Anticommutation bounds for the Kitaev model in a field on a ring of 8 with a dangling site on each vertex

With Pauli matrices X, Y, Z on 16 sites, H is the sum of
−XᵢXⱼ on i–j = 1–2, 3–4, 5–13, 6–7, 8–16
−YᵢYⱼ on i–j = 1–9, 2–3, 4–12, 5–6, 7–8
−ZᵢZⱼ on i–j = 1–8, 2–10, 3–11, 4–5, 6–14, 7–15
−2Zᵢ on every site
Bound its lowest eigenvalue E₀.

Bounds, including those on the stars' eigenvalues, are rounded outwards (lower ones down, upper ones up). Percentages come from the printed bounds.

The 32 terms alone give E₀ ≥ −16×1 − 16×2 = −48. If strings P anticommute in pairs, (Σ cP)² = Σ c². Split H into such groups, and add up their minima:
  −X₁X₂ − Y₁Y₉ − 2Z₁ ≥ −√6
  −X₃X₄ − Y₄Y₁₂ − 2Z₄ ≥ −√6
  −X₅X₁₃ − Y₅Y₆ − 2Z₅ ≥ −√6
  −X₆X₇ − 2Z₇ ≥ −√5
  −X₈X₁₆ − Y₇Y₈ − 2Z₈ ≥ −√6
  −Y₂Y₃ − 2Z₂ ≥ −√5
  the 16 terms left, one by one, ≥ −26
So E₀ ≥ −4×√6 − 2×√5 − 6×1 − 10×2 ≥ −40.271.

Halving some terms between two groups does better:
  −0.5X₁X₂ − 0.5Y₁Y₉ − 2Z₁ ≥ −√4.5
  −0.5X₁X₂ − 0.5Y₂Y₃ − 2Z₂ ≥ −√4.5
  −0.5X₃X₄ − 0.5Y₂Y₃ − 2Z₃ ≥ −√4.5
  −0.5X₃X₄ − 0.5Y₄Y₁₂ − 2Z₄ ≥ −√4.5
  −0.5X₅X₁₃ − 0.5Y₅Y₆ − 2Z₅ ≥ −√4.5
  −0.5X₅X₁₃ − 2Z₁₃ ≥ −√4.25
  −0.5X₆X₇ − 0.5Y₅Y₆ − 2Z₆ ≥ −√4.5
  −0.5X₆X₇ − 0.5Y₇Y₈ − 2Z₇ ≥ −√4.5
  −0.5X₈X₁₆ − 0.5Y₇Y₈ − 2Z₈ ≥ −√4.5
  −0.5X₈X₁₆ − 2Z₁₆ ≥ −√4.25
  −0.5Y₁Y₉ − 2Z₉ ≥ −√4.25
  −0.5Y₄Y₁₂ − 2Z₁₂ ≥ −√4.25
  the 10 terms left, one by one, ≥ −14
So E₀ ≥ −8×√4.5 − 4×√4.25 − 6×1 − 4×2 ≥ −39.217.

Or split H into stars, each with the field on a site and half of each of its bonds. Their lowest eigenvalues are at least −2.599 for {1…8}, −2.062 for {9,12,13,16} and −2.5 for {10,11,14,15}, so E₀ ≥ −39.04.

From above, take a stabilizer state with Z₁ = Z₂ = Z₃ = Z₄ = Z₅ = Z₆ = Z₇ = Z₈ = Z₉ = Z₁₀ = Z₁₁ = Z₁₂ = Z₁₃ = Z₁₄ = Z₁₅ = Z₁₆ = +1. Then Z₁Z₈ = Z₁·Z₈ = +1, Z₂Z₁₀ = Z₂·Z₁₀ = +1, Z₃Z₁₁ = Z₃·Z₁₁ = +1, Z₄Z₅ = Z₄·Z₅ = +1, Z₆Z₁₄ = Z₆·Z₁₄ = +1 and Z₇Z₁₅ = Z₇·Z₁₅ = +1. The other 10 terms average 0, as each anticommutes with one of these (X₁X₂ with Z₁, X₃X₄ with Z₃, X₅X₁₃ with Z₅, X₆X₇ with Z₆, X₈X₁₆ with Z₈, Y₁Y₉ with Z₁, Y₂Y₃ with Z₂, Y₄Y₁₂ with Z₄, …). So E₀ ≤ −16×2 − 6×1 = −38.

A Lanczos vector on 65,536 states certifies E₀ ≤ −38.88517. Relative to that upper bound, the groups are 0.85% off, the stars 0.40% and the stabilizer state 2.3%. A moment bound minimizes ⟨H⟩ requiring only ⟨O†O⟩ ≥ 0, for O in the span of 1 and:
  the 48 single Paulis (108 moments after symmetry): E₀ ≥ −39.102, 0.56% off
  the 32 terms, knowing only which anticommute (Lovász): E₀ ≥ −38.959, 0.19% off
  the terms, with their true products (242 moments): E₀ ≥ −38.901, 0.041% off
  + all strings on a site or bond (884 moments, 0.5 s): E₀ ≥ −38.8852, <0.001% off
  + products of touching terms (1158 moments, 0.9 s): E₀ ≥ −38.8852, <0.001% off

Uncertified means of each type of term:
term | Lovász | last relaxation | a ground state
XX | 0.189 | 0.174 | 0.174
YY | 0.189 | 0.174 | 0.174
ZZ | 0.968 | 0.962 | 0.962
Z | 0.977 | 0.981 | 0.981